The ground-state spin of Cr₄Ni₃Cu₂ as a strip of 7 edge-sharing triangles

Sites 1, 3, 7, 9 are Cr³⁺ (s = 3/2); sites 2, 8 are Cu²⁺ (s = 1/2); sites 4, 5, 6 are Ni²⁺ (s = 1). H = Σ J Sᵢ·Sⱼ over 15 bonds (model values, cm⁻¹):
J = 20 on 1–2, 1–3, 2–3, 2–4, 6–8, 7–8, 7–9, 8–9
J = 16 on 3–4, 3–5, 5–7, 6–7
J = 8 on 4–5, 5–6
J = −8 on 4–6
Without diagonalizing, which total spin from 0 to 10 has the least energy E(S)? M is the total Sᶻ.

Bounds are rounded outwards (lower ones down, upper ones up). Differences and the percentage come from the printed bounds.

Lieb–Mattis fails on the loop 1–2–3–1, with its 3 antiferromagnetic bonds. A best collinear state turns 2, 3, 7, 8 down and frustrates 2–3, 4–5, 5–6, 7–8, for an energy −290 + 2×46 = −198 and |M| = 2.

S(A) sums the spins on the sites A, and a ⊗ b → c gives the sizes of two spins and of their sum. In a coupled state Sᵢ acts as gᵢS(A) (projection theorem), with g = 1 at first. Joining A to B adds the energy K times the product S(A)·S(B), where K = Σ J gᵢgⱼ over the bonds between them:
  Align S(1,4) to 5/2: g = 2/5 for s = 1 and 3/5 for s = 3/2.
  Align S(6,9) to 5/2: g = 2/5 for s = 1 and 3/5 for s = 3/2.
  S(6,9) with S₈, 5/2 ⊗ 1/2 → 2: product (6 − 8.75 − 0.75)/2 = −1.75, K = 20×(2/5) + 20×(3/5) = 20, energy −35; g scales by (8.75 − 1.75)/6 = 7/6 and −1/6.
  S₅ with S(6,8,9), 1 ⊗ 2 → 3: product (12 − 2 − 6)/2 = 2, K = 8×(7/15) = 56/15, energy 112/15; g scales by (2 + 2)/12 = 1/3 and 2/3.
  S(5,6,8,9) with S₇, 3 ⊗ 3/2 → 3/2: product (3.75 − 12 − 3.75)/2 = −6, K = 16×(1/3) + 16×(14/45) + 20×(−1/9) + 20×(7/15) = 784/45, energy −1568/15; g scales by (12 − 6)/3.75 = 8/5 and −3/5.
  S(1,4) with S₂, 5/2 ⊗ 1/2 → 2: product (6 − 8.75 − 0.75)/2 = −1.75, K = 20×(3/5) + 20×(2/5) = 20, energy −35; g scales by (8.75 − 1.75)/6 = 7/6 and −1/6.
  S(1,2,4) with S(5…9), 2 ⊗ 3/2 → 7/2: product (15.75 − 6 − 3.75)/2 = 3, K = 8×(7/15)×(8/15) − 8×(7/15)×(112/225) = 448/3375, energy 448/1125; g scales by (6 + 3)/15.75 = 4/7 and 3/7.
  S(1,2,4…9) with S₃, 7/2 ⊗ 3/2 → 2: product (6 − 15.75 − 3.75)/2 = −6.75, K = 20×(2/5) + 20×(−2/21) + 16×(4/15) + 16×(8/35) = 1472/105, energy −3312/35.
So min E ≤ −2×35 + 112/15 − 1568/15 + 448/1125 − 3312/35 < −261.29, with S = 2. A matrix-product state certifies E(2) ≤ −268.48. Any sector with a lower bound above that is out.

Split H − 52.8M into solvable pieces, whose minima add up to a lower bound. M′ is a piece's own M:
  8.8 S₂·S₄ − 9.6M′ is least at 1/2 ⊗ 1 → 1/2: 8.8×(−1) − 9.6×(1/2) = −13.6; likewise S₆·S₈
  −8 S₄·S₆ is least at 1 ⊗ 1 → 2: 8×(−1) = −8
  5.6 S₂·S(1,4) − 16.8M′ is least at 1/2 ⊗ 5/2 → 2: 5.6×(−1.75) − 16.8×2 = −43.4; likewise S₈·S(6,9)
  0.8 S₂·S(3,4) is least at 1/2 ⊗ 5/2 → 2: 0.8×(−1.75) = −1.4; likewise S₈·S(6,7)
  2.4 S₃·S(1,5) − 4.8M′ is least at 3/2 ⊗ 5/2 → 1: 2.4×(−5.25) − 4.8×1 = −17.4; likewise S₇·S(5,9)
  3.2 S₃·S(1,4,5) − 9.6M′ is least at 3/2 ⊗ 7/2 → 2: 3.2×(−6.75) − 9.6×2 = −40.8; likewise S₇·S(5,6,9)
  2.4 S₅·S(3,7) is least at 1 ⊗ 3 → 2: 2.4×(−4) = −9.6
  7.2 S(1,2,3)² − 21.6M′ is least at spin 1/2: 7.2×0.75 − 21.6×(1/2) = −5.4; likewise S(7,8,9)²
  2.4 S(2,3,4)² − 4.8M′ is least at spin 0: 2.4×0 − 4.8×0 = 0; likewise S(6,7,8)²
  4 S(3,4,5)² − 12M′ is least at spin 1/2: 4×0.75 − 12×(1/2) = −3; likewise S(5,6,7)²
Bonds in several pieces get their full J: 14.4 + 5.6 = 20 on 1–2; 14.4 + 3.2 + 2.4 = 20 on 1–3; 14.4 + 4.8 + 0.8 = 20 on 2–3; 8.8 + 5.6 + 4.8 + 0.8 = 20 on 2–4; 8 + 4.8 + 3.2 = 16 on 3–4; 8 + 3.2 + 2×2.4 = 16 on 3–5 (and bonds equivalent by symmetry). The pieces' fields total 21.6 + 16.8 + 9.6 + 4.8 = 52.8 on 1, 2, 8, 9; 21.6 + 12 + 9.6 + 2×4.8 = 52.8 on 3, 7; 16.8 + 12 + 2×9.6 + 4.8 = 52.8 on 4, 6; 2×12 + 2×9.6 + 2×4.8 = 52.8 on 5. Subtract the squares' s(s+1) terms, 212. The sum is −2×13.6 − 8 − 2×43.4 − 2×1.4 − 2×17.4 − 2×40.8 − 9.6 − 2×5.4 − 2×3 − 212 = −479.6, so at M = S, E(S) ≥ −479.6 + 52.8S. That reaches −268.48 at S ≈ 3.998, and excludes S ≥ 4.

A moment bound minimizes ⟨H⟩ requiring only ⟨O†O⟩ ≥ 0 for spin polynomials O of a given degree (at degree 3, scalars and vectors on connected sites), and that S² acts as S(S+1) in the moments used. Optimality adds two facts about a sector's lowest state: ⟨[H, Sᵢ·Sⱼ×Sₖ]⟩ = 0, and ⟨[O, [H, O]]⟩ ≥ 0 for O = Σ c Sᵢ·Sⱼ. Certified bounds on E(S) (costs are for S = 2), with a dash where one wasn't run:
S | multiplets | degree 1 (20 moments, <0.1 s) ≥ | degree 2 (330, 0.1 s) ≥ | + optimality (330, 0.5 s) ≥ | + degree 3 (1495, 3 s) ≥ | trial ≤
0 | 231 | −310.15 | −251.64 | – | – | –
1 | 619 | −337.67 | −260.92 | −259.82 | −256.27 | −254.79
2 | 821 | −357.63 | −269.68 | −269.31 | −268.57 | −268.48
3 | 811 | −347.01 | −245.64 | −244.66 | −240.87 | −240.49
4 | 647 | −321.10 | −211.55 | – | – | –
The spins not listed are already excluded.

Degree 1 removes none; degree 2 removes S = 0, 1 and 3. E(2) is enclosed to 0.09 cm⁻¹ (0.034% of 268.48). So the ground state has S = 2, as the collinear state suggests. The lowest level of another spin lies between −256.27 + 268.48 = 12.21 and −254.79 + 268.57 = 13.78 cm⁻¹ higher.

Uncertified mean ⟨Sᶻᵢ⟩ at M = S = 2 in the last relaxation (trial state in brackets): 1.05 (1.05) on {1,9}, −0.25 (−0.25) on {2,8}, −0.89 (−0.89) on {3,7}, 0.75 (0.74) on {4,6}, 0.69 (0.69) on {5}. Over all sites they add up to M, apart from rounding.